Raising a lower bound with dressed operators: 6 electrons in 5 orbitals of the formamidinium ion with its N1–C and C–N3 bonds stretched to 1.50 Å

The formamidinium ion (CH₅N₂⁺, SMILES NC=[NH2+], with its heavy atoms numbered from the left), with its N1–C and C–N3 bonds stretched from 1.30 to 1.50 Å. Bond lengths in Å: N1–H5 1.01. We keep 6 electrons in 5 atom-centred combinations of RHF/6-31G orbitals, and freeze the other 18. They are 1 = sp(N1→H5), 2 = s(H5), 3 = p(N1), 4 = p(C), 5 = p(N3).

Let a_p and b_p remove an up and a down electron from orbital p, and E_pq = a_p†a_q + b_p†b_q. Then H = Σ h_pq E_pq + ½ Σ (pq|rs) (E_pq E_rs − δ_qr E_ps) is defined by these rounded integrals, with h_pq = h_qp and (pq|rs) = (qp|rs) = (rs|pq). Any others are set to zero. That can drop small repulsion integrals. With that and the rounding, this H is only a model of the active space. Energies are in millihartree.
h11 = −3154, h22 = −2173, h33 = −2773, h44 = −2055, h55 = −1998, h12 = −450, h34 = −71, h35 = −11, h45 = −77
(11|11) = 947, (11|22) = 530, (11|33) = 692, (11|44) = 299, (11|55) = 182, (22|22) = 800, (22|33) = 403, (22|44) = 222, (22|55) = 143, (33|33) = 682, (33|44) = 310, (33|55) = 191, (44|44) = 621, (44|55) = 310, (55|55) = 682
(12|12) = 16, (13|13) = 79, (23|23) = 6, (34|34) = 4, (45|45) = 4
(11|34) = −15, (11|35) = 8, (11|45) = −6, (22|12) = 31, (22|34) = −3, (22|35) = 2, (22|45) = −4, (33|12) = −10, (33|34) = −10, (33|35) = 7, (33|45) = −5, (44|34) = −10, (44|45) = −10, (55|12) = −2, (55|34) = −5, (55|35) = 7, (55|45) = −10
(13|14) = −5, (13|15) = 2, (13|23) = 6

E₀ is the lowest energy of this finite-basis H for 6 electrons with total spin 0. ⟨H⟩ is linear in the moments γ_pq = ⟨E_pq⟩ and Γ(pq|rs) = ⟨E_pq E_rs⟩ − δ_qr γ_ps, the spin-free one- and two-electron reduced density matrices (RDMs). As H is real, we can take the state to be real, with γ_pq = γ_qp and Γ(pq|rs) = Γ(rs|pq) = Γ(qp|sr). Minimizing ⟨H⟩ over all values of the moments that meet a chosen set of necessary conditions is a semidefinite program, and gives a lower bound (the variational 2-RDM method, or bootstrap).

Our operators are the excitations E_pq, the triplet excitations M_pq = √6 b_p†a_q, the singlet pairs S_pq = b_q a_p + b_p a_q, the triplet pairs T_pq = √6 a_q a_p, the hole pairs S† and T†, and c_p = √2 a_p and c†. The square roots only clear fractions. Averaging a state over all directions of its spin leaves γ and Γ unchanged, so we always do so, for trial states too. Then γ and Γ determine the averages of our operators' products. Normal ordering gives
⟨S_pq†S_rs⟩ = Γ(pr|qs) + Γ(ps|qr)
⟨T_pq†T_rs⟩ = Γ(pr|qs) − Γ(ps|qr)
For holes, add 2δ_pq w_rs + 2δ_rs w_pq − δ_ps w_rq − δ_rq w_ps to each Γ(pq|rs), where w = δ − γ.

The N-representability conditions that we impose are:
- Sum rules, two for the number of electrons and one for the total spin: Σ γ_pp = 6, Σ_r Γ(pq|rr) = 5γ_pq and Σ_r Γ(pr|rq) = −γ_pq.
- Box bounds: 0 ≤ γ_pp ≤ 2, 0 ≤ Γ(pp|qq) ≤ 4, and any other γ is within ±1 and Γ within ±2.
- ⟨A†A⟩ ≥ 0 for each single operator A above.
- The square O†O has ⟨O†O⟩ ≥ 0 for every real combination O of the operators in a chosen basis, so that their moment matrix ⟨A†B⟩ is positive semidefinite. It has a block for each type of operator, and the constant 1 counts as type E. Complete blocks give the P (S, T), Q (S†, T†) and G (E, M) conditions.

This H is small enough to diagonalize, so we do that first. To make a trial state, we take the main kets of the exact lowest state, and optimize and round their amplitudes. This trial state, which we don't normalize, gives an upper bound. In its kets, pq creates the singlet pair a_p†b_q† + a_q†b_p†, and pp creates a_p†b_p†.
ψ = 100|11 33 55⟩ + 85|12 33 55⟩ + 66|11 34 55⟩ + 58|11 33 45⟩ + 50|12 33 45⟩ + 50|12 34 55⟩ + 49|22 33 55⟩ − 30|11 35 44⟩ + 30|22 33 45⟩ + 25|22 34 55⟩ − 23|12 35 44⟩ + 17|11 44 55⟩ + 13|11 33 44⟩ − 12|22 35 44⟩ + 11|12 33 44⟩ + 11|12 44 55⟩ + 7|22 33 44⟩ + 5|22 44 55⟩ + 3|13 24 55⟩
Its energy is U ≈ −10517.837, and its correlation energy, counted from the determinant of its most occupied natural orbitals, is 37. The orbitals hold 1.31, 0.69, 1.65, 0.69 and 1.66 electrons. By the gap we mean U minus the lower bound, and by a gain or loss a rise or fall of the lower bound. We also solve with complete blocks beforehand, and use that bound and E₀ to judge our progress and decide when to stop.

We start with these operators in the basis:
Complete blocks: E, M, T
The bound is then −10530.22.

The solver's cost grows with the size of the moment matrix, so here we add dressed operators: fixed combinations of up to 7 terms, each of which takes only one row. To find candidates, we take the matrix that each block would have if it were complete, as 1 − θ times its value at the minimizer plus θ times its value in ψ. We search it for small submatrices with a negative eigenvalue, and round the lowest eigenvectors of the most promising. There are three ways to use each: imposing only its own square, adding it to the basis as one operator, so that it can mix with the others in its block, and adding each of its terms separately. Each way includes the one before. At each step we try each candidate as one operator, and keep the one that gains most. Afterwards we compare the three ways for the winner and a random sample of the others. Choices are made before rounding, and ties or very near ties are broken arbitrarily. Gains, losses and computed bounds follow from the rounded gaps, so a very small gain or loss shows as zero. Moments, matrix entries, weights and other diagnostics are each rounded from unrounded values, so they can disagree in the last digits, or show as zero when small. Numbers are computed in floating point unless they are called proved. Proved bounds are rounded outwards, and the windows between them come from the printed numbers, as do percentages. By the minimizer we mean the optimal moments, taken near their analytic centre if they aren't unique.

The dual solution is a certificate: it writes ⟨H⟩ as the bound plus nonnegative terms, such as weighted squares. A term's slack is its value in ψ, so the slacks add up to the gap and show where the bound, or ψ, falls short. In a tight certificate, an operator's square can therefore have a large weight only if the operator nearly annihilates ψ. A certificate's split into squares isn't unique, so squares that we quote in different places can come from different splits. If a square averages to −v at the minimizer, forcing it up to zero should raise the bound by about kv²/2, where k is its stiffness. A new operator often gains more than that, since it allows other squares too. One extra solve gives the stiffness of every square: 1/k = gᵀ(∇²Φ)⁻¹g, where g is the gradient of that average with respect to the independent moments, and Φ = −μ Σ log det is the interior-point solver's barrier, summed over the blocks and scalar inequalities, at the central path's point with μ = gap/200.

Step 1. The gap is 12.38. We try 12 candidates, and show 5.
Slack in each block or other part of the certificate, leaving out any that rounds to zero: single operators 3.3, E 5.0, M 4.1.
Terms with most slack, taking at most one from each block: the square of E11 + 0.91 E22 + 0.53 E33 − 2.93 + … with weight 502 has 2.2; the square of S55† with weight 74 has 2.0; the square of M53 + 0.54 M43 − 0.29 M22 − 0.26 M33 + … with weight 21 has 1.7.
The off-diagonal moments that lower the minimizer's energy most, relative to ψ, are Γ(13|13) = −0.06 (0.00 in ψ; coefficient 79 in ⟨H⟩, counting every term with this moment), γ45 = 0.658 (0.638 in ψ; coefficient −154 in ⟨H⟩) and Γ(44|45) = 0.214 (0.188 in ψ; coefficient −20 in ⟨H⟩).
The minimizer has Γ(55|55) = 1.25 (1.34 in ψ). For A = S55† and B = S44†,
⟨A†A⟩ = 4 − 4γ55 + 2Γ(55|55) = 0
⟨A†B⟩ = 2Γ(45|45) = 0.20, ⟨B†B⟩ = 4 − 4γ44 + 2Γ(44|44) = 1.38
So O = A − 0.1B has ⟨O†O⟩ = −0.026, against 0.0015 in ψ.
θ | O | ⟨O†O⟩ | in ψ | k | kv²/2 | gain from its square | as one operator | as separate terms
0 | S22 + 0.8 S44 − 0.6 S45 − 0.5 S12 + 0.3 S55 | −0.092 | 0.073 | 30 | 0.13 | 0.02 | 0.02 | 0.45
0 | S55† + 0.9 S33† + 0.4 S45† | −0.14 | 0.002 | 640 | 6.3 | 5.35 | 5.35 | 6.62
0.7 | S55† + 0.8 S33† + 0.4 S34† | −0.12 | <0.001 | 940 | 6.8 | 5.84 | 5.84 | 6.83
0 | S55† − 0.1 S44† | −0.026 | 0.0015 | 25000 | 8.5 | 3.67 | 3.67 | 3.95
0 | T34† − T45† | −0.023 | 0.0008 | 1600 | 0.42 | 0.44 | 0.44 | 0.44
We keep S55† + 0.8 S33† + 0.4 S34†. To see why S55† and S34† go together, note that S55†|12 33 44⟩ = −S34†|12 34 55⟩. These kets have amplitudes 11 and 50 in ψ, so they cancel in S55† + 0.22 S34†. Its square averages to 0.00027 in ψ, against 0.026 for S55† alone.

Step 2. The gap is 6.54. We try 13 candidates, and show 5.
Terms with most slack: the square of E31 + 0.81 E13 − 0.63 E32 + 0.46 E42 + … with weight 58 has 1.4; the square of M32 + 0.72 M14 − 0.57 M31 − 0.44 M15 + … with weight 17 has 1.4.
Off the diagonal, the energy is lowered most by Γ(13|13) = −0.06 (0.00 in ψ; coefficient 79 in ⟨H⟩), Γ(23|23) = −0.10 (0.00 in ψ; coefficient 6 in ⟨H⟩) and Γ(12|12) = 0.344 (0.359 in ψ; coefficient 16 in ⟨H⟩).
The minimizer has Γ(55|55) = 1.317 (1.337 in ψ). For A = S55† and B = S44†,
⟨A†A⟩ = 4 − 4γ55 + 2Γ(55|55) = 0
⟨A†B⟩ = 2Γ(45|45) = 0.15, ⟨B†B⟩ = 4 − 4γ44 + 2Γ(44|44) = 1.47
So O = A − 0.1B has ⟨O†O⟩ = −0.015, against 0.0015 in ψ.
θ | O | ⟨O†O⟩ | in ψ | k | kv²/2 | gain from its square | as one operator | as separate terms
0 | S22 − 0.9 S12 + 0.8 S44 − 0.6 S34 + 0.4 S11 + 0.4 S33 | −0.20 | 0.17 | 7.9 | 0.16 | 0.02 | 0.02 | 0.60
0 | S22 + 0.6 S44 − 0.5 S12 − 0.2 S35 | −0.071 | 0.067 | 28 | 0.07 | 0.01 | 0.01 | 0.01
0 | S55† − 0.1 S44† | −0.015 | 0.0015 | 9700 | 1.1 | 0.62 | 0.83 | 0.83
0 | S11† + S33† + 0.4 S12† | −0.12 | 0.061 | 150 | 1.1 | 1.02 | 1.02 | 1.30
0.7 | S11† + 0.6 S33† + 0.5 S12† | −0.080 | 0.017 | 410 | 1.3 | 1.25 | 1.25 | 1.30
We keep S11† + 0.6 S33† + 0.5 S12†. The operator S12† + 1.4 S11† puts an electron into the bonding combination of s(H5) and sp(N1→H5), φ2 + 1.4φ1 (where φ_p is orbital p), which already holds 1.98 electrons. So its square averages to only 0.049 in ψ, against 1.0 for S12† alone.

Step 3. The gap is 5.29. We try 13 candidates, and show 6.
The minimizer has Γ(23|23) = −0.07 (0.00 in ψ; coefficient 6 in ⟨H⟩) and Γ(13|23) = 0.05 (0.00 in ψ; coefficient 12 in ⟨H⟩). For A = S12, B = S22, C = S11 and D = S33,
⟨A†A⟩ = Γ(11|22) + Γ(12|21) = 1.051
⟨A†B⟩ = 2Γ(12|22) = 0.5885, ⟨B†B⟩ = 2Γ(22|22) = 0.335
⟨A†C⟩ = 2Γ(11|12) = 1.275, ⟨B†C⟩ = 2Γ(12|12) = 0.708, ⟨C†C⟩ = 2Γ(11|11) = 1.57
⟨A†D⟩ = 2Γ(13|23) = 0.104, ⟨B†D⟩ = 2Γ(23|23) = −0.134, ⟨C†D⟩ = 2Γ(13|13) = −0.07, ⟨D†D⟩ = 2Γ(33|33) = 2.56
So O = A − B − 0.33C − 0.1D has ⟨O†O⟩ = −0.021, against 0.027 in ψ.
θ | O | ⟨O†O⟩ | in ψ | k | kv²/2 | gain from its square | as one operator | as separate terms
0 | S22 + 0.9 S44 − 0.5 S12 − 0.5 S45 − 0.3 S34 + 0.2 S55 + 0.1 S33 | −0.041 | 0.037 | 27 | 0.02 | 0.00 | 0.00 | 0.26
0 | S12 − S22 − 0.33 S11 − 0.1 S33 | −0.021 | 0.027 | 1100 | 0.24 | 0.21 | 0.21 | 0.30
0.7 | S22 − 0.97 S12 + 0.4 S44 + 0.33 S11 − 0.24 S34 + 0.1 S33 − 0.1 S45 | −0.019 | 0.0044 | 97 | 0.02 | 0.01 | 0.01 | 0.31
0.7 | S22 − 0.9 S12 + 0.28 S11 + 0.2 S44 − 0.2 S45 + 0.07 S55 | −0.014 | 0.0037 | 470 | 0.05 | 0.01 | 0.01 | 0.03
0.7 | S55† + 0.2 S45† | −0.016 | 0.0003 | 7000 | 0.90 | 0.81 | 1.09 | 1.15
0 | S55† + 0.5 S45† − 0.4 S12† − 0.3 S22† + 0.3 S34† + 0.3 S44† | −0.030 | 0.0048 | 150 | 0.07 | 0.00 | 0.10 | 1.72
We keep S55† + 0.2 S45†. Note that S55†|12 33 44⟩ = −S45†|12 33 45⟩. These kets have amplitudes 11 and 50 in ψ, so they cancel in S55† + 0.22 S45†. Its square averages to 0.00001 in ψ, against 0.026 for S55† alone.

Step 4. The gap is 4.20. We try 14 candidates, and show 4.
Terms with most slack: the square of E11 + 0.84 E22 − 0.24 E44 − 2.04 + … with weight 321 has 0.9; the square of S11† + 0.84 S33† + 0.5 S12† + 0.46 S55† + … with weight 30 has 0.5.
Off the diagonal, the energy is lowered most by Γ(13|13) = −0.030 (0.000 in ψ; coefficient 79 in ⟨H⟩), Γ(23|23) = −0.06 (0.00 in ψ; coefficient 6 in ⟨H⟩) and Γ(13|31) = −1.084 (−1.080 in ψ; coefficient 79 in ⟨H⟩).
The minimizer has Γ(34|54) = 0.233 (0.214 in ψ; coefficient 0 in ⟨H⟩) and γ44 = 0.705 (0.691 in ψ). For A = S45†, B = S35† and C = S44†,
⟨A†A⟩ = 2 − γ44 − γ55 + Γ(44|55) + Γ(45|54) = 0.532
⟨A†B⟩ = −γ34 + Γ(34|55) + Γ(35|54) = −0.271, ⟨B†B⟩ = 2 − γ33 − γ55 + Γ(33|55) + Γ(35|53) = 0.144
⟨A†C⟩ = −2γ45 + 2Γ(44|45) = −0.894, ⟨B†C⟩ = 2Γ(34|54) = 0.466, ⟨C†C⟩ = 4 − 4γ44 + 2Γ(44|44) = 1.485
So O = A − 0.9B + 0.9C has ⟨O†O⟩ = −0.025, against 0.0059 in ψ.
θ | O | ⟨O†O⟩ | in ψ | k | kv²/2 | gain from its square | as one operator | as separate terms
0.7 | S45† + 0.9 S44† + 0.7 S55† + 0.6 S12† − 0.6 S35† + 0.5 S22† + 0.4 S34† | −0.060 | 0.0032 | 32 | 0.06 | 0.01 | 0.02 | 0.86
0 | S45† − 0.9 S35† + 0.9 S44† | −0.025 | 0.0059 | 1100 | 0.34 | 0.29 | 0.34 | 0.50
0 | T12† + 0.7 T34† | −0.011 | 0.0011 | 1800 | 0.11 | 0.09 | 0.09 | 0.15
0 | T12† + 0.8 T34† − 0.7 T35† | −0.024 | 0.0013 | 1200 | 0.35 | 0.26 | 0.26 | 0.30
We keep S45† − 0.9 S35† + 0.9 S44†. The operator S44† + 2 S45† puts an electron into the bonding combination of p(C) and p(N3), φ4 + 2φ5, which already holds 1.98 electrons. So its square averages to only 0.047 in ψ, against 1.5 for S44† alone.

Step 5. The gap is 3.86. We try 14 candidates, and show 4.
Slack by part: single operators 0.08, E 1.93, M 1.22, S† 0.63.
The minimizer has Γ(14|23) = 0.033 (0.000 in ψ; coefficient 0 in ⟨H⟩) and γ22 = 0.693 (0.687 in ψ). For A = T12†, B = T34† and C = T35†,
⟨A†A⟩ = 6 − 3γ11 − 3γ22 + Γ(11|22) − Γ(12|21) = 0
⟨A†B⟩ = Γ(13|24) − Γ(14|23) = −0.011, ⟨B†B⟩ = 6 − 3γ33 − 3γ44 + Γ(33|44) − Γ(34|43) = 0.006
⟨A†C⟩ = Γ(13|25) − Γ(15|23) = 0.004, ⟨B†C⟩ = −3γ45 + Γ(33|45) − Γ(34|53) = 0.003, ⟨C†C⟩ = 6 − 3γ33 − 3γ55 + Γ(33|55) − Γ(35|53) = 0.01
So O = A + 0.8B − 0.4C has ⟨O†O⟩ = −0.017, against 0.0013 in ψ.
θ | O | ⟨O†O⟩ | in ψ | k | kv²/2 | gain from its square | as one operator | as separate terms
0 | S22 + 0.6 S44 − 0.5 S12 − 0.5 S45 + 0.2 S55 | −0.031 | 0.031 | 90 | 0.04 | 0.03 | 0.03 | 0.16
0.7 | S22 + 0.8 S44 − 0.55 S12 − 0.4 S45 − 0.3 S34 + 0.1 S55 + 0.07 S33 | −0.043 | 0.0088 | 73 | 0.07 | 0.07 | 0.07 | 0.41
0.7 | S55† + 0.8 S45† + 0.52 S12† + 0.4 S22† + 0.35 S44† | −0.014 | 0.0024 | 80 | 0.01 | 0.00 | 0.02 | 0.22
0 | T12† + 0.8 T34† − 0.4 T35† | −0.017 | 0.0013 | 1900 | 0.27 | 0.23 | 0.23 | 0.30
We keep T12† + 0.8 T34† − 0.4 T35†.

Step 6. The gap is 3.63. We try 14 candidates, and show 6.
The minimizer has Γ(14|23) = 0.024 (0.000 in ψ; coefficient 0 in ⟨H⟩) and γ35 = −0.324 (−0.328 in ψ; coefficient −22 in ⟨H⟩). For A = T45†, B = T12†, C = T34† and D = T35†,
⟨A†A⟩ = 6 − 3γ44 − 3γ55 + Γ(44|55) − Γ(45|54) = 0
⟨A†B⟩ = Γ(14|25) − Γ(15|24) = 0.0044, ⟨B†B⟩ = 6 − 3γ11 − 3γ22 + Γ(11|22) − Γ(12|21) = 0
⟨A†C⟩ = 3γ35 + Γ(34|45) − Γ(35|44) = 0.006, ⟨B†C⟩ = Γ(13|24) − Γ(14|23) = −0.002, ⟨C†C⟩ = 6 − 3γ33 − 3γ44 + Γ(33|44) − Γ(34|43) = 0.007
⟨A†D⟩ = −3γ34 + Γ(34|55) − Γ(35|54) = 0.006, ⟨B†D⟩ = Γ(13|25) − Γ(15|23) = 0.001, ⟨C†D⟩ = −3γ45 + Γ(33|45) − Γ(34|53) = 0.001, ⟨D†D⟩ = 6 − 3γ33 − 3γ55 + Γ(33|55) − Γ(35|53) = 0.005
So O = A − 0.6B − 0.5C − 0.4D has ⟨O†O⟩ = −0.014, against 0.0005 in ψ.
θ | O | ⟨O†O⟩ | in ψ | k | kv²/2 | gain from its square | as one operator | as separate terms
0.7 | S22 + 0.8 S44 − 0.55 S12 − 0.4 S45 − 0.3 S34 + 0.1 S55 + 0.07 S33 | −0.058 | 0.0088 | 70 | 0.12 | 0.10 | 0.10 | 0.38
0 | S22 + S44 − 0.7 S45 − 0.5 S12 − 0.2 S34 + 0.2 S55 | −0.075 | 0.024 | 57 | 0.16 | 0.13 | 0.13 | 0.27
0 | S13† + 0.6 S23† | −0.0070 | 0.0028 | 7800 | 0.19 | 0.18 | 0.18 | 0.19
0 | T45† − 0.6 T12† − 0.5 T34† − 0.4 T35† | −0.014 | 0.0005 | 560 | 0.05 | 0.05 | 0.23 | 0.52
0 | T12† − T45† | −0.0088 | 0.00077 | 250 | 0.01 | 0.01 | 0.03 | 0.10
0 | T45† − 0.6 T34† | −0.0045 | 0.00028 | 5900 | 0.06 | 0.05 | 0.05 | 0.13
We keep T45† − 0.6 T12† − 0.5 T34† − 0.4 T35†.

Step 7. The gap is 3.40. We try 14 candidates, and show 6.
The minimizer has γ35 = −0.322 (−0.328 in ψ; coefficient −22 in ⟨H⟩) and Γ(15|24) = 0.013 (0.000 in ψ; coefficient 0 in ⟨H⟩). For A = T45†, B = T12†, C = T34† and D = T35†,
⟨A†A⟩ = 6 − 3γ44 − 3γ55 + Γ(44|55) − Γ(45|54) = 0.000
⟨A†B⟩ = Γ(14|25) − Γ(15|24) = −0.0049, ⟨B†B⟩ = 6 − 3γ11 − 3γ22 + Γ(11|22) − Γ(12|21) = 0
⟨A†C⟩ = 3γ35 + Γ(34|45) − Γ(35|44) = 0.008, ⟨B†C⟩ = Γ(13|24) − Γ(14|23) = −0.001, ⟨C†C⟩ = 6 − 3γ33 − 3γ44 + Γ(33|44) − Γ(34|43) = 0.007
⟨A†D⟩ = −3γ34 + Γ(34|55) − Γ(35|54) = 0.002, ⟨B†D⟩ = Γ(13|25) − Γ(15|23) = 0.004, ⟨C†D⟩ = −3γ45 + Γ(33|45) − Γ(34|53) = −0.001, ⟨D†D⟩ = 6 − 3γ33 − 3γ55 + Γ(33|55) − Γ(35|53) = 0.006
So O = A + 0.7B − 0.5C − 0.4D has ⟨O†O⟩ = −0.016, against 0.0006 in ψ.
θ | O | ⟨O†O⟩ | in ψ | k | kv²/2 | gain from its square | as one operator | as separate terms
0 | S22 + 0.6 S44 − 0.5 S12 − 0.5 S45 + 0.2 S55 | −0.055 | 0.031 | 79 | 0.12 | 0.03 | 0.03 | 0.16
0.7 | S22 + 0.8 S44 − 0.6 S12 − 0.4 S45 − 0.3 S34 + 0.11 S55 + 0.08 S33 | −0.070 | 0.012 | 58 | 0.14 | 0.06 | 0.06 | 0.40
0.7 | S22 + 0.7 S44 − 0.55 S12 − 0.47 S45 − 0.17 S34 + 0.15 S55 | −0.060 | 0.0085 | 87 | 0.16 | 0.06 | 0.06 | 0.24
0 | S13† + 0.6 S23† | −0.0060 | 0.0028 | 7300 | 0.13 | 0.13 | 0.13 | 0.14
0 | S34† + 0.9 S33† + 0.9 S55† + 0.8 S44† + 0.7 S45† + 0.6 S12† + 0.6 S22† | −0.047 | 0.026 | 24 | 0.03 | 0.01 | 0.07 | 0.41
0 | T45† + 0.7 T12† − 0.5 T34† − 0.4 T35† | −0.016 | 0.0006 | 1600 | 0.20 | 0.18 | 0.29 | 0.29
We keep T45† + 0.7 T12† − 0.5 T34† − 0.4 T35†.

Step 8. The gap is 3.11. We try 13 candidates, and show 5.
Off the diagonal, the energy is lowered most by Γ(13|13) = −0.025 (0.000 in ψ; coefficient 79 in ⟨H⟩), γ45 = 0.642 (0.638 in ψ; coefficient −154 in ⟨H⟩), Γ(13|31) = −1.085 (−1.080 in ψ; coefficient 79 in ⟨H⟩) and Γ(23|23) = −0.05 (0.00 in ψ; coefficient 6 in ⟨H⟩).
The minimizer has Γ(23|23) = −0.05 (0.00 in ψ; coefficient 6 in ⟨H⟩) and Γ(13|23) = 0.04 (0.00 in ψ; coefficient 12 in ⟨H⟩). For A = S12, B = S22, C = S11 and D = S33,
⟨A†A⟩ = Γ(11|22) + Γ(12|21) = 1.0482
⟨A†B⟩ = 2Γ(12|22) = 0.5892, ⟨B†B⟩ = 2Γ(22|22) = 0.3327
⟨A†C⟩ = 2Γ(11|12) = 1.278, ⟨B†C⟩ = 2Γ(12|12) = 0.710, ⟨C†C⟩ = 2Γ(11|11) = 1.575
⟨A†D⟩ = 2Γ(13|23) = 0.072, ⟨B†D⟩ = 2Γ(23|23) = −0.095, ⟨C†D⟩ = 2Γ(13|13) = −0.05, ⟨D†D⟩ = 2Γ(33|33) = 2.60
So O = A − B − 0.4C − 0.07D has ⟨O†O⟩ = −0.013, against 0.016 in ψ.
θ | O | ⟨O†O⟩ | in ψ | k | kv²/2 | gain from its square | as one operator | as separate terms
0 | S22 + 0.6 S44 − 0.5 S12 − 0.5 S45 + 0.2 S55 | −0.028 | 0.031 | 72 | 0.03 | 0.01 | 0.01 | 0.15
0 | S22 + S44 − 0.6 S34 − 0.5 S12 − 0.3 S45 + 0.2 S33 | −0.065 | 0.021 | 41 | 0.09 | 0.06 | 0.06 | 0.24
0 | S12 − S22 − 0.4 S11 − 0.07 S33 | −0.013 | 0.016 | 1500 | 0.13 | 0.12 | 0.12 | 0.22
0 | S13† + 0.6 S23† | −0.0063 | 0.0028 | 6600 | 0.13 | 0.12 | 0.12 | 0.13
0 | S55† − 0.8 S12† − 0.7 S22† + 0.5 S35† + 0.5 S45† | −0.039 | 0.0089 | 27 | 0.02 | 0.00 | 0.05 | 0.22
We keep S13† + 0.6 S23†. The operator S23† + 1.4 S13† puts an electron into the bonding combination of s(H5) and sp(N1→H5), φ2 + 1.4φ1, which already holds 1.98 electrons. So its square averages to only 0.012 in ψ, against 0.26 for S23† alone.

Step 9. The gap is 2.990. We try 14 candidates, and show 6.
The minimizer has Γ(23|23) = −0.06 (0.00 in ψ; coefficient 6 in ⟨H⟩) and Γ(13|23) = 0.04 (0.00 in ψ; coefficient 12 in ⟨H⟩). For A = S12, B = S22, C = S11 and D = S33,
⟨A†A⟩ = Γ(11|22) + Γ(12|21) = 1.049
⟨A†B⟩ = 2Γ(12|22) = 0.5884, ⟨B†B⟩ = 2Γ(22|22) = 0.332
⟨A†C⟩ = 2Γ(11|12) = 1.278, ⟨B†C⟩ = 2Γ(12|12) = 0.709, ⟨C†C⟩ = 2Γ(11|11) = 1.573
⟨A†D⟩ = 2Γ(13|23) = 0.088, ⟨B†D⟩ = 2Γ(23|23) = −0.114, ⟨C†D⟩ = 2Γ(13|13) = −0.06, ⟨D†D⟩ = 2Γ(33|33) = 2.60
So O = A − B − 0.4C − 0.1D has ⟨O†O⟩ = −0.019, against 0.029 in ψ.
θ | O | ⟨O†O⟩ | in ψ | k | kv²/2 | gain from its square | as one operator | as separate terms
0 | S22 − 0.6 S12 + 0.06 S33 | −0.0073 | 0.012 | 3400 | 0.091 | 0.084 | 0.084 | 0.126
0.7 | S22 − 0.9 S12 + 0.8 S44 − 0.5 S34 + 0.3 S11 + 0.2 S33 − 0.2 S45 | −0.091 | 0.016 | 32 | 0.13 | 0.095 | 0.095 | 0.400
0 | S12 − S22 − 0.4 S11 − 0.1 S33 | −0.019 | 0.029 | 920 | 0.17 | 0.128 | 0.128 | 0.281
0 | S33† − 0.5 S35† + 0.1 S22† | −0.0046 | 0.016 | 3100 | 0.033 | 0.031 | 0.169 | 0.243
0 | T12† − 0.5 T35† + 0.2 T34† | −0.0010 | 0.00080 | 6000 | 0.003 | 0.003 | 0.006 | 0.006
0 | T12† − 0.5 T35† | −0.00083 | 0.00077 | 4000 | 0.001 | 0.001 | 0.006 | 0.006
We keep S33† − 0.5 S35† + 0.1 S22†.

Step 10. The gap is 2.821. We try 9 candidates, and show 5.
Terms with most slack: the square of E31 + 0.47 E42 − 0.3 E52 − 0.28 E13 + … with weight 52 has 0.6; the square of S33† + 0.5 S11† − 0.28 S35† + 0.25 S12† + … with weight 54 has 0.5; the square of M12 + 0.92 M34 − 0.87 M11 − 0.49 M35 + … with weight 29 has 0.15.
The minimizer has Γ(24|25) = 0.019 (0.000 in ψ; coefficient 0 in ⟨H⟩) and Γ(23|24) = −0.011 (0.000 in ψ; coefficient 0 in ⟨H⟩). For A = S12†, B = S45†, C = S34† and D = S22†,
⟨A†A⟩ = 2 − γ11 − γ22 + Γ(11|22) + Γ(12|21) = 1.045
⟨A†B⟩ = Γ(14|25) + Γ(15|24) = 0.0080, ⟨B†B⟩ = 2 − γ44 − γ55 + Γ(44|55) + Γ(45|54) = 0.528
⟨A†C⟩ = Γ(13|24) + Γ(14|23) = 0.0420, ⟨B†C⟩ = −γ35 + Γ(34|45) + Γ(35|44) = 0.5374, ⟨C†C⟩ = 2 − γ33 − γ44 + Γ(33|44) + Γ(34|43) = 0.555
⟨A†D⟩ = −2γ12 + 2Γ(12|22) = −1.2744, ⟨B†D⟩ = 2Γ(24|25) = 0.0389, ⟨C†D⟩ = 2Γ(23|24) = −0.023, ⟨D†D⟩ = 4 − 4γ22 + 2Γ(22|22) = 1.562
So O = A − 0.9B + 0.83C + 0.8D has ⟨O†O⟩ = −0.018, against 0.011 in ψ.
θ | O | ⟨O†O⟩ | in ψ | k | kv²/2 | gain from its square | as one operator | as separate terms
0 | S22 + 0.6 S44 − 0.5 S12 − 0.5 S45 + 0.2 S55 | −0.029 | 0.031 | 160 | 0.067 | 0.061 | 0.061 | 0.139
0 | S22 − 0.9 S12 − 0.9 S45 + 0.6 S44 + 0.4 S55 + 0.3 S11 + 0.2 S35 | −0.078 | 0.028 | 55 | 0.17 | 0.125 | 0.125 | 0.191
0.7 | S22 + 0.6 S44 − 0.55 S12 − 0.4 S45 − 0.15 S34 + 0.13 S55 | −0.030 | 0.0067 | 170 | 0.077 | 0.079 | 0.079 | 0.204
0 | S12† − 0.9 S45† + 0.83 S34† + 0.8 S22† | −0.018 | 0.011 | 70 | 0.011 | 0.004 | 0.044 | 0.188
0.7 | S45† + 0.58 S44† − 0.37 S12† − 0.3 S22† | −0.0057 | 0.00094 | 290 | 0.005 | 0.002 | 0.006 | 0.188
We keep S22 − 0.9 S12 − 0.9 S45 + 0.6 S44 + 0.4 S55 + 0.3 S11 + 0.2 S35. The operator S11 − 1.4 S12 takes an electron from the antibonding combination of sp(N1→H5) and s(H5), φ1 − 1.4φ2, which holds only 0.015 electrons. So its square averages to only 0.039 in ψ, against 1.6 for S11 alone.

Step 11. The gap is 2.696. We try 15 candidates, and show 5.
θ | O | ⟨O†O⟩ | in ψ | k | kv²/2 | gain from its square | as one operator | as separate terms
0 | S12 − 0.9 S22 + 0.8 S34 − 0.8 S44 − 0.5 S11 − 0.3 S33 + 0.1 S55 | −0.060 | 0.039 | 32 | 0.058 | 0.027 | 0.106 | 0.411
0.7 | S12 − 0.9 S22 − 0.7 S44 + 0.46 S34 − 0.4 S11 + 0.2 S45 − 0.15 S33 | −0.047 | 0.0076 | 72 | 0.080 | 0.045 | 0.095 | 0.363
0.7 | S22 + 0.64 S44 − 0.56 S12 − 0.4 S34 − 0.17 S45 + 0.13 S33 | −0.029 | 0.0066 | 120 | 0.050 | 0.024 | 0.085 | 0.282
0.7 | S55† + 0.65 S12† + 0.5 S22† + 0.3 S33† + 0.27 S34† | −0.031 | 0.0037 | 92 | 0.044 | 0.007 | 0.059 | 0.267
0 | T12† − 0.6 T35† | −0.0028 | 0.00077 | 2100 | 0.008 | 0.006 | 0.015 | 0.015
We keep S12 − 0.9 S22 + 0.8 S34 − 0.8 S44 − 0.5 S11 − 0.3 S33 + 0.1 S55. The operator S22 − 0.7 S12 takes an electron from the antibonding combination of s(H5) and sp(N1→H5), φ2 − 0.7φ1, which holds only 0.015 electrons. So its square averages to only 0.021 in ψ, against 0.33 for S22 alone.

Step 12. The gap is 2.590. We try 9 candidates, and show 4.
Slack by part: E 1.39, M 0.49, S 0.08, S† 0.53, T† 0.10.
θ | O | ⟨O†O⟩ | in ψ | k | kv²/2 | gain from its square | as one operator | as separate terms
0.7 | S44 − 0.76 S34 − 0.75 S45 + 0.36 S35 + 0.3 S33 + 0.3 S55 | −0.022 | 0.0046 | 1300 | 0.31 | 0.257 | 0.298 | 0.376
0 | S22 − 0.6 S12 − 0.24 S44 + 0.15 S34 | −0.0058 | 0.012 | 1400 | 0.024 | 0.021 | 0.040 | 0.066
0 | S12† + 0.8 S22† + 0.7 S55† | −0.017 | 0.018 | 100 | 0.014 | 0.010 | 0.033 | 0.173
0 | T12† − 0.4 T35† + 0.2 T34† | −0.00042 | 0.00080 | 9000 | 0.001 | 0.002 | 0.005 | 0.005
We keep S44 − 0.76 S34 − 0.75 S45 + 0.36 S35 + 0.3 S33 + 0.3 S55. Note that S45|12 33 45⟩ = S55|12 33 55⟩. These kets have amplitudes 50 and 85 in ψ, so they cancel in S45 − 0.59 S55. Its square averages to 0.45 in ψ, against 0.88 for S45 alone.

Step 13. The gap is 2.292. We try 15 candidates, and show 6.
θ | O | ⟨O†O⟩ | in ψ | k | kv²/2 | gain from its square | as one operator | as separate terms
0 | S12 − 0.9 S22 + 0.5 S44 − 0.4 S11 − 0.2 S35 − 0.1 S33 − 0.1 S55 | −0.017 | 0.010 | 170 | 0.025 | 0.018 | 0.039 | 0.096
0.7 | S55† + 0.9 S12† + 0.8 S45† + 0.5 S11† + 0.5 S22† + 0.36 S44† | −0.045 | 0.0015 | 56 | 0.057 | 0.027 | 0.053 | 0.301
0 | S45† + 0.6 S44† + 0.03 S12† | −0.0043 | 0.0013 | 10000 | 0.092 | 0.097 | 0.145 | 0.272
0 | T35† − 0.7 T12† − 0.4 T34† | −0.0025 | 0.00050 | 1900 | 0.006 | 0.006 | 0.014 | 0.014
0 | T12† − 0.9 T35† | −0.0019 | 0.00077 | 880 | 0.002 | 0.002 | 0.014 | 0.014
0.7 | T35† − 0.4 T12† − 0.3 T34† | −0.0017 | 0.00019 | 4400 | 0.006 | 0.006 | 0.014 | 0.014
We keep S45† + 0.6 S44† + 0.03 S12†. Note that S45†|12 33 45⟩ = −S44†|12 33 55⟩. These kets have amplitudes 50 and 85 in ψ, so they cancel in S45† + 0.59 S44†. Its square averages to 0.0001 in ψ, against 0.53 for S45† alone.

With 13 dressed operators, the bound is −10519.984 and the gap is 2.147. We stop here, because little is left to gain in this way. The operators' squares alone would leave a gap of 3.14, and their separate terms (24 operators) would leave 1.830.
For comparison, a greedy search with up to 13 plain operators, which also adds many operators at once and prunes them, picks these, with the gap after each: S34† and S55† → 6.80; S33† → 5.55; S11† → 4.64; S12† → 4.19; S44† and S45† → 3.65; T12†, T34†, T35† and T45† → 3.00; S35† → 2.917; S22† → 2.844.

Completing every block, which gives all of P, Q and G, would leave a gap of 1.732. Adding the T1 and T2 conditions as well, ⟨O†O + OO†⟩ ≥ 0 for every cubic O, would leave 0.455.

The sum-of-squares certificate for the conditions that we chose, rounded to rational numbers and verified in exact arithmetic, proves E₀ ≥ −10519.984. These are some of its main squares:
weight | operator | slack
416 | E11 − 0.42 E12 + 0.32 E33 − 1.67 + … | 0.16
331 | E22 + 0.61 E12 − 0.29 E21 − 0.82 + … | 0.09
77 | M12 − 0.65 M11 − 0.43 M21 + 0.42 M22 + … | 0.07
56 | E31 + 0.48 E42 − 0.43 E32 − 0.37 E24 + … | 0.46
29 | M34 − 0.4 M35 − 0.38 M22 − 0.24 M11 + … | 0.11
8.9 | M53 − 0.72 M22 − 0.63 M44 + 0.62 M45 + … | 0.04

With the trial state, we have proved −10519.984 ≤ E₀ ≤ −10517.836, a window of 2.148, or 5.8% of ψ's correlation energy. Our earlier diagonalization gave E₀ ≈ −10518.277, so the lower bound is off by 1.707 and the upper by 0.441.